Mean-field theory and entanglement in the XY model on a strip of three triangles

Each site has a spin ½ with Pauli matrices X, Y, Z, and a string is a product of these. Is the lowest energy of a product of single-site states also a lower bound on the lowest eigenvalue E₀?
  (a) H = −2X₁X₂ − 2X₁X₃ − 2X₂X₃ − 2X₂X₄ − 2X₃X₄ − 2X₃X₅ − 2X₄X₅ − Y₁Y₂ − 2Y₁Y₃ − Y₂Y₃ − 2Y₂Y₄ − Y₃Y₄ − 2Y₃Y₅ − Y₄Y₅
  (b) H = −2X₁X₂ − 2X₁X₃ − 2X₂X₃ − X₂X₄ − 2X₃X₄ − 2X₃X₅ − 2X₄X₅ − 2Y₁Y₂ − Y₁Y₃ − Y₂Y₃ − Y₂Y₄ − Y₃Y₄ − Y₃Y₅ − 2Y₄Y₅

Bounds are rounded outwards (lower ones down, upper ones up). Percentages come from the rounded numbers as printed.

(a) Such a product, with Bloch vectors (xᵢ, yᵢ, zᵢ), has the energy E = −2x₁x₂ − 2x₁x₃ − 2x₂x₃ − 2x₂x₄ − 2x₃x₄ − 2x₃x₅ − 2x₄x₅ − y₁y₂ − 2y₁y₃ − y₂y₃ − 2y₂y₄ − y₃y₄ − 2y₃y₅ − y₄y₅. Each vector has length at most 1, so with one Lagrange multiplier for each site,
  L = 4(x₁² + y₁²) + 6(x₂² + y₂²) + 8(x₃² + y₃²) + 6(x₄² + y₄²) + 4(x₅² + y₅²) ≤ 28,
and completing the squares gives
  2E + L = (2x₁ − x₂ − x₃)² + (−x₃ − x₄ + 2x₅)² + (3/2)(−x₂ + 2x₃ − x₄)² + (7/2)(x₂ − x₄)² + (1/4)(4y₁ − y₂ − 2y₃)² + (1/4)(−2y₃ − y₄ + 4y₅)² + (3/8)(−y₂ + 4y₃ − y₄)² + (1/344)(43y₂ − 19y₄)² + (186/43)y₄².
So every product of single-site states, and every mixture of them, has E ≥ −14.

Now allow entanglement, and start from the uniform mixture with X₁X₃ = X₂X₄ = X₃X₅ = X₄X₅ = 1. With c = cos θ and s = sin θ, U = exp(iθG/2) has U†PU = cP + i·sPG if P anticommutes with G. Apply U in turn for
  G = Y₂Z₄X₅, c₁ = 24/25, s₁ = −7/25
  G = X₁Z₃Y₅, c₂ = 24/25, s₂ = −7/25
  G = Y₁Z₃X₅, c₃ = 24/25, s₃ = −7/25
  G = Y₁Z₂X₄, c₄ = 24/25, s₄ = −7/25
Only products of the fixed strings have nonzero means in the starting state, so ⟨X₁X₂⟩ = c₁c₃ = 576/625, ⟨X₁X₃⟩ = c₂c₄ = 576/625, ⟨X₂X₃⟩ = c₁c₂c₃c₄ = 331776/390625, ⟨X₂X₄⟩ = c₄ = 24/25, ⟨X₃X₄⟩ = c₁c₂c₃ = 13824/15625, ⟨X₃X₅⟩ = c₃ = 24/25, ⟨X₄X₅⟩ = c₁c₂ = 576/625, ⟨Y₁Y₂⟩ = −s₄ = 7/25, ⟨Y₁Y₃⟩ = −s₃ = 7/25, ⟨Y₂Y₃⟩ = s₃s₄ = 49/625, ⟨Y₂Y₄⟩ = −s₁ = 7/25, ⟨Y₃Y₄⟩ = −s₁s₃s₄ = 343/15625, ⟨Y₃Y₅⟩ = −s₂ = 7/25, ⟨Y₄Y₅⟩ = s₁s₂s₃s₄ = 2401/390625. This gives ⟨H⟩ = −2·(576/625) − 2·(576/625) − 2·(331776/390625) − 2·(24/25) − 2·(13824/15625) − 2·(24/25) − 2·(576/625) − 7/25 − 2·(7/25) − 49/625 − 2·(7/25) − 343/15625 − 2·(7/25) − 2401/390625 ≤ −14.9042. That is 6.5% deeper than the bound on products. So mean-field theory gives no lower bound, and every ground state is entangled.

On any set of mutually anticommuting strings P, Σ⟨P⟩² ≤ 1, because the operator Σ⟨P⟩P has the mean Σ⟨P⟩² and squares to that same number. These inequalities can be added with weights. The weighted sets
  3 × {X₁X₃, Y₁Y₂}
  2 × {X₁X₂, Y₁Y₃}
  5 × {X₂X₃, Y₁Y₃}
  1 × {X₁X₂, Y₂Y₃}
  3 × {X₂X₄, Y₂Y₃}
  2 × {X₁X₂, Y₂Y₄}
  5 × {X₃X₄, Y₂Y₄}
  2 × {X₂X₄, Y₃Y₄}
  1 × {X₃X₅, Y₃Y₄}
  2 × {X₁X₃, Y₃Y₅}
  5 × {X₄X₅, Y₃Y₅}
  4 × {X₃X₅, Y₄Y₅}
add up to 5⟨X₁X₂⟩² + 5⟨X₁X₃⟩² + 5⟨X₂X₃⟩² + 5⟨X₂X₄⟩² + 5⟨X₃X₄⟩² + 5⟨X₃X₅⟩² + 5⟨X₄X₅⟩² + 3⟨Y₁Y₂⟩² + 7⟨Y₁Y₃⟩² + 4⟨Y₂Y₃⟩² + 7⟨Y₂Y₄⟩² + 3⟨Y₃Y₄⟩² + 7⟨Y₃Y₅⟩² + 4⟨Y₄Y₅⟩² ≤ 35. By Cauchy–Schwarz, with each squared coupling divided by its coefficient in that sum,
  ⟨H⟩² ≤ 35·(4/5 + 4/5 + 4/5 + 4/5 + 4/5 + 4/5 + 4/5 + 1/3 + 4/7 + 1/4 + 4/7 + 1/3 + 4/7 + 1/4) = 1781/6,
so all states have ⟨H⟩ ≥ −17.2289.

Hence −17.2289 ≤ E₀ ≤ −14.9042, a gap of 16% of the trial energy's depth below the spectrum's mean (at 0). Numerically (uncertified) E₀ ≈ −15.3743, so the lower bound has 80% of the slack.

(b) Here E = −2x₁x₂ − 2x₁x₃ − 2x₂x₃ − x₂x₄ − 2x₃x₄ − 2x₃x₅ − 2x₄x₅ − 2y₁y₂ − y₁y₃ − y₂y₃ − y₂y₄ − y₃y₄ − y₃y₅ − 2y₄y₅. With
  L = 4(x₁² + y₁²) + 5(x₂² + y₂²) + 8(x₃² + y₃²) + 5(x₄² + y₄²) + 4(x₅² + y₅²) ≤ 26,
we have
  2E + L = (2x₁ − x₂ − x₃)² + (−x₃ − x₄ + 2x₅)² + (3/2)(−x₂ + 2x₃ − x₄)² + (5/2)(x₂ − x₄)² + (1/4)(4y₁ − 2y₂ − y₃)² + (1/4)(−y₃ − 2y₄ + 4y₅)² + (3/10)(−y₂ + 5y₃ − y₄)² + (1/370)(37y₂ − 13y₄)² + (120/37)y₄².
So every product of single-site states has E ≥ −13.

Now allow entanglement, and take these blocks side by side (unnormalized, with Z = 1 on ↑):
  2|↑↑↑⟩ + 3|↑↑↓⟩ + 4|↑↓↑⟩ + 4|↑↓↓⟩ + 4|↓↑↑⟩ + 4|↓↑↓⟩ + 3|↓↓↑⟩ + 2|↓↓↓⟩ on sites 1, 2 and 3, with ⟨X₂⟩ = ⟨X₁X₃⟩ = ⟨X₂X₃⟩ = 8/9, ⟨Y₂⟩ = ⟨Y₃⟩ = 0, ⟨X₃⟩ = ⟨X₁X₂⟩ = 44/45, ⟨Y₁Y₂⟩ = 4/9, ⟨Y₁Y₃⟩ = ⟨Y₂Y₃⟩ = 8/45
  2|↑↑⟩ + 3|↑↓⟩ + 3|↓↑⟩ + 2|↓↓⟩ on sites 4 and 5, with ⟨X₄⟩ = ⟨X₅⟩ = 12/13, ⟨Y₄⟩ = ⟨Y₅⟩ = 0, ⟨X₄X₅⟩ = 1, ⟨Y₄Y₅⟩ = 5/13
A term's mean is the product of its parts' means in the blocks. This gives ⟨H⟩ = −2·(44/45) − 2·(8/9) − 2·(8/9) − (8/9)·(12/13) − 2·(44/45)·(12/13) − 2·(44/45)·(12/13) − 2 − 2·(4/9) − 8/45 − 8/45 − 2·(5/13) = −628/45 ≤ −13.9555. That is 7.4% deeper than the bound on products, so the ground state is entangled.

The weighted sets
  6 × {X₁X₃, Y₁Y₂}
  4 × {X₂X₃, Y₁Y₂}
  2 × {X₁X₂, Y₁Y₃}
  3 × {X₂X₃, Y₁Y₃}
  5 × {X₁X₂, Y₂Y₃}
  5 × {X₃X₄, Y₂Y₄}
  1 × {X₁X₃, Y₃Y₄}
  2 × {X₂X₄, Y₃Y₄}
  2 × {X₄X₅, Y₃Y₄}
  5 × {X₄X₅, Y₃Y₅}
  1 × {X₂X₄, Y₄Y₅}
  2 × {X₃X₄, Y₄Y₅}
  7 × {X₃X₅, Y₄Y₅}
add up to 7⟨X₁X₂⟩² + 7⟨X₁X₃⟩² + 7⟨X₂X₃⟩² + 3⟨X₂X₄⟩² + 7⟨X₃X₄⟩² + 7⟨X₃X₅⟩² + 7⟨X₄X₅⟩² + 10⟨Y₁Y₂⟩² + 5⟨Y₁Y₃⟩² + 5⟨Y₂Y₃⟩² + 5⟨Y₂Y₄⟩² + 5⟨Y₃Y₄⟩² + 5⟨Y₃Y₅⟩² + 10⟨Y₄Y₅⟩² ≤ 45. By Cauchy–Schwarz,
  ⟨H⟩² ≤ 45·(4/7 + 4/7 + 4/7 + 1/3 + 4/7 + 4/7 + 4/7 + 4/10 + 1/5 + 1/5 + 1/5 + 1/5 + 1/5 + 4/10) = 1752/7,
so all states have ⟨H⟩ ≥ −15.8205.

Hence −15.8205 ≤ E₀ ≤ −13.9555, a gap of 13% of the trial energy's depth below the spectrum's mean (at 0). Numerically E₀ ≈ −14.3728, so the lower bound has 78% of the slack.